Density-matrix bounds for singlet MgSi as its bond stretches, (6e, 8o)

The bond length is set to r = 2.2, 2.54, 3, 3.7, 4.3, 5.1 and 6.4 Å. At each point H is the Coulomb Hamiltonian of 6 electrons in the 8 natural orbitals of a ¹B₂ CASSCF/cc-pVDZ solution, with 10 inner orbitals (6 a₁, 2 b₁, 2 b₂) kept full. The orbitals are instead those of ¹A₁ at 3.7, 4.3, 5.1 and 6.4 Å. This finite model is defined by its integrals in double precision, and its lower bounds say nothing about the continuum.

Orbitals at 2.54 Å (C2v labels; main atomic weights; outer means beyond the valence shells):
1 (a₁): σ; Si 3s 52%, Si 3p 24%
2 (a₁): σ on Si; Si 3p 47%, Si 3s 43%
3 (b₂): Si 3pπ
4 (a₁): σ on Mg; Mg 3s 58%, Mg 3p 27%
5 (b₁): Si 3pπ
6 (b₁): outer Si dπ
7 (a₁): outer Si d
8 (b₂): outer Si dπ

E(r) is H's lowest singlet eigenvalue, in millihartree (mEh) from −488.300 hartree. The correlation energy will mean its depth below Φ, the closed-shell determinant of these orbitals with most weight in that state (or the lowest, where none has any). How do the lower bounds hold up along this path, and do MP2 or coupled cluster fall below them?

Energy bounds are rounded outwards (lower ones down, upper ones up), and MP2, CCSD and CCSD(T) energies towards E. The bounds' gaps, and the percentages that follow, come from the printed numbers.

⟨H⟩ is linear in the one- and two-electron density matrices (the moments), so its minimum under conditions that every state obeys is a lower bound, here certified in interval arithmetic. The minimizing moments are called the optimum. With annihilators a, occupations n = a†a and their total N, ⟨B†B⟩ ≥ 0 for any linear combination B of monomials aa (D), a†a† (Q) or a†a (G). For aaa (T1) or a†aa (T2), the three-electron terms cancel in ⟨B†B + BB†⟩ ≥ 0. The moments are spin-invariant, and obey the sum rules ⟨X(N − 6)⟩ = ⟨XS_z⟩ = 0 for X = 1 or a†a.

Full CI gives the trial state Ψ, which is numerically exact, so the gaps below are the lower bounds' own slack.
r | state | natural occupations | weight of Φ | correlation energy | E ≤
2.2 Å | ¹B₂ | 1.95 1.87 1.00 0.99 0.12 0.03 0.02 0.02 | < 0.01 | 163 | −157.69
2.54 Å | ¹B₂ | 1.95 1.91 1.00 1.00 0.07 0.02 0.02 0.02 | < 0.01 | 192 | −191.489
3 Å | ¹B₂ | 1.96 1.92 1.00 1.00 0.05 0.03 0.02 0.02 | < 0.01 | 189 | −186.927
3.7 Å | ¹A₁ | 1.94 1.93 1.19 0.79 0.06 0.06 0.02 0.01 | 0.55 | 80.4 | −170.052
4.3 Å | ¹A₁ | 1.93 1.93 1.44 0.29 0.29 0.07 0.02 0.02 | 0.67 | 80.2 | −173.320
5.1 Å | ¹A₁ | 1.93 1.93 1.48 0.27 0.27 0.07 0.02 0.02 | 0.69 | 80.6 | −174.824
6.4 Å | ¹A₁ | 1.93 1.92 1.49 0.27 0.27 0.08 0.02 0.02 | 0.69 | 81.0 | −175.146
At 2.2 Å, 2.54 Å, 3 Å and 3.7 Å, Φ is a poor reference. It may lie well above the Hartree–Fock determinant, which would make the relative gaps there look smaller.

Lower bounds, with each gap as a share of the correlation energy:
r | DQ | DQG | DQG+T1 | DQG+T1+T2
2.2 Å | −471 (192%) | −190.7 (20%) | −181.0 (14%) | −159.99 (1.4%)
2.54 Å | −502 (162%) | −217.5 (14%) | −208.25 (8.7%) | −192.804 (0.68%)
3 Å | −499 (165%) | −211.0 (13%) | −201.67 (7.8%) | −188.310 (0.73%)
3.7 Å | −463 (364%) | −190.5 (25%) | −182.89 (16%) | −170.839 (0.98%)
4.3 Å | −483 (386%) | −186.82 (17%) | −183.25 (12%) | −173.632 (0.39%)
5.1 Å | −509 (415%) | −185.15 (13%) | −182.72 (9.8%) | −175.000 (0.22%)
6.4 Å | −542 (453%) | −184.39 (11%) | −182.31 (8.8%) | −175.279 (0.16%)
mean seconds | 0.05 | 0.09 | 0.2 | 1.4

Next is the DQG optimum, uncertified. An eigenvalue is the least value of a condition's mean square over B with coefficients of norm 1 (– if above −10⁻⁵). At 2.2 Å, 2.54 Å, 3 Å, 3.7 Å and 4.3 Å another singlet is so close that the optimum may resemble a mixture of states.
r | DQG gap | largest difference from Ψ's occupations | T1 eigenvalue | T2 eigenvalue | gap closed by T1
2.2 Å | 33.01 | 0.24 | −0.046 | −0.055 | 29%
2.54 Å | 26.011 | 0.12 | −0.033 | −0.037 | 36%
3 Å | 24.073 | 0.085 | −0.025 | −0.033 | 39%
3.7 Å | 20.448 | 0.11 | −0.026 | −0.038 | 37%
4.3 Å | 13.50 | 0.12 | −0.020 | −0.026 | 26%
5.1 Å | 10.326 | 0.10 | −0.018 | −0.021 | 24%
6.4 Å | 9.244 | 0.11 | −0.018 | −0.018 | 23%

At 2.2 Å, where the DQG gap is largest in mEh, Ψ has the leading weights |22110000⟩ 0.903, |20112000⟩ 0.035, |11111100⟩ 0.015 (digits are occupations of that point's natural orbitals, in order). The DQG optimum violates T2, for example on orbitals 2 [σ on Si] and 4 [σ on Mg]. For B = a†₂↓a₄↑a₂↑ (braces are anticommutators), {B†, B} = n₂↑(1−n₂↓)n₄↑ + (1−n₂↑)n₂↓(1−n₄↑) = n₂↓ − n₂↑n₂↓ + n₂↑n₄↑ − n₂↓n₄↑ has the mean 0.018 in Ψ, but −0.018 in that optimum. Alone, this inequality gives E ≥ −190.4, closing 0.9% of the gap.

That optimum also violates T1, for example on orbitals 2 [σ on Si] and 3, 5 [Si 3pπ]. For B = a₅↑a₃↑a₂↓, {B†, B} = n₂↓n₃↑n₅↑ + (1−n₂↓)(1−n₃↑)(1−n₅↑) = 1 − n₂↓ − n₃↑ − n₅↑ + n₂↓n₃↑ + n₂↓n₅↑ + n₃↑n₅↑ has the mean 0.019 in Ψ, but −0.014 in that optimum. Alone, this inequality gives E ≥ −190.5, closing 0.6% of the gap.

At 2.54 Å, Ψ has the leading weights |22110000⟩ 0.928, |20112000⟩ 0.019, |02112000⟩ 0.0058. The DQG optimum violates T1, for example on orbitals 2 [σ on Si] and 4 [σ on Mg]. For B = a₄↓a₄↑a₂↑, {B†, B} = n₂↑n₄↑n₄↓ + (1−n₂↑)(1−n₄↑)(1−n₄↓) = 1 − n₂↑ − n₄↑ − n₄↓ + n₂↑n₄↑ + n₂↑n₄↓ + n₄↑n₄↓ has the mean 0.002 in Ψ, but −0.009 in that optimum. Alone, this inequality gives E ≥ −217.3, closing 0.8% of the gap.

That optimum also violates T2, for example on orbitals 2 [σ on Si] and 4 [σ on Mg]. For B = a†₂↓a₄↑a₂↑, {B†, B} = n₂↑(1−n₂↓)n₄↑ + (1−n₂↑)n₂↓(1−n₄↑) = n₂↓ − n₂↑n₂↓ + n₂↑n₄↑ − n₂↓n₄↑ has the mean 0.009 in Ψ, but −0.012 in that optimum. Alone, this inequality gives E ≥ −217.3, closing 0.8% of the gap.

At 6.4 Å, Ψ has the leading weights |22200000⟩ 0.693, |22020000⟩ 0.109, |22002000⟩ 0.109. The DQG optimum violates T2, for example on orbitals 1 [Si 3sσ] and 3 [Si 3pσ]. For B = a†₁↓a₃↑a₁↑, {B†, B} = n₁↑(1−n₁↓)n₃↑ + (1−n₁↑)n₁↓(1−n₃↑) = n₁↓ − n₁↑n₁↓ + n₁↑n₃↑ − n₁↓n₃↑ has the mean 0.005 in Ψ, but −0.006 in that optimum. Alone, this inequality, the better of two tried, gives E ≥ −184.25, closing 1.5% of the gap.

MP2, CCSD (iterated from the CISD amplitudes) and CCSD(T) are floating-point values for the same H, on the restricted Hartree–Fock solution that Φ relaxes to. A – means that the method was not run, the reference being too poor, or did not converge.
r | HOMO–LUMO gap (hartree) | MP2 | CCSD | CCSD(T)
2.2 Å | – | – | – | –
2.54 Å | – | – | – | –
3 Å | – | – | – | –
3.7 Å | 0.21 | −132.0 | −167.4 | −168.37
4.3 Å | 0.24 | −135.1 | −171.1 | −171.34
5.1 Å | 0.26 | −136.5 | −173.07 | −173.17
6.4 Å | 0.27 | −136.7 | −173.59 | −173.60
All the values shown lie above the upper bounds, and so above E.

One point's lower bound and another's upper bound enclose E(6.4 Å) − E(2.54 Å), which the trial energies put at 16.343.
conditions | at least | at most | width over that
DQG | −184.39 − (−191.489) = 7.099 | −175.146 − (−217.5) = 42.354 | 216%
DQG+T1 | −182.31 − (−191.489) = 9.179 | −175.146 − (−208.25) = 33.104 | 146%
DQG+T1+T2 | −175.279 − (−191.489) = 16.21 | −175.146 − (−192.804) = 17.658 | 8.9%
DQG+T1+T2 proves that 2.54 Å is the lowest of these points in this orbital space, whereas DQG+T1 cannot rule out 3 Å.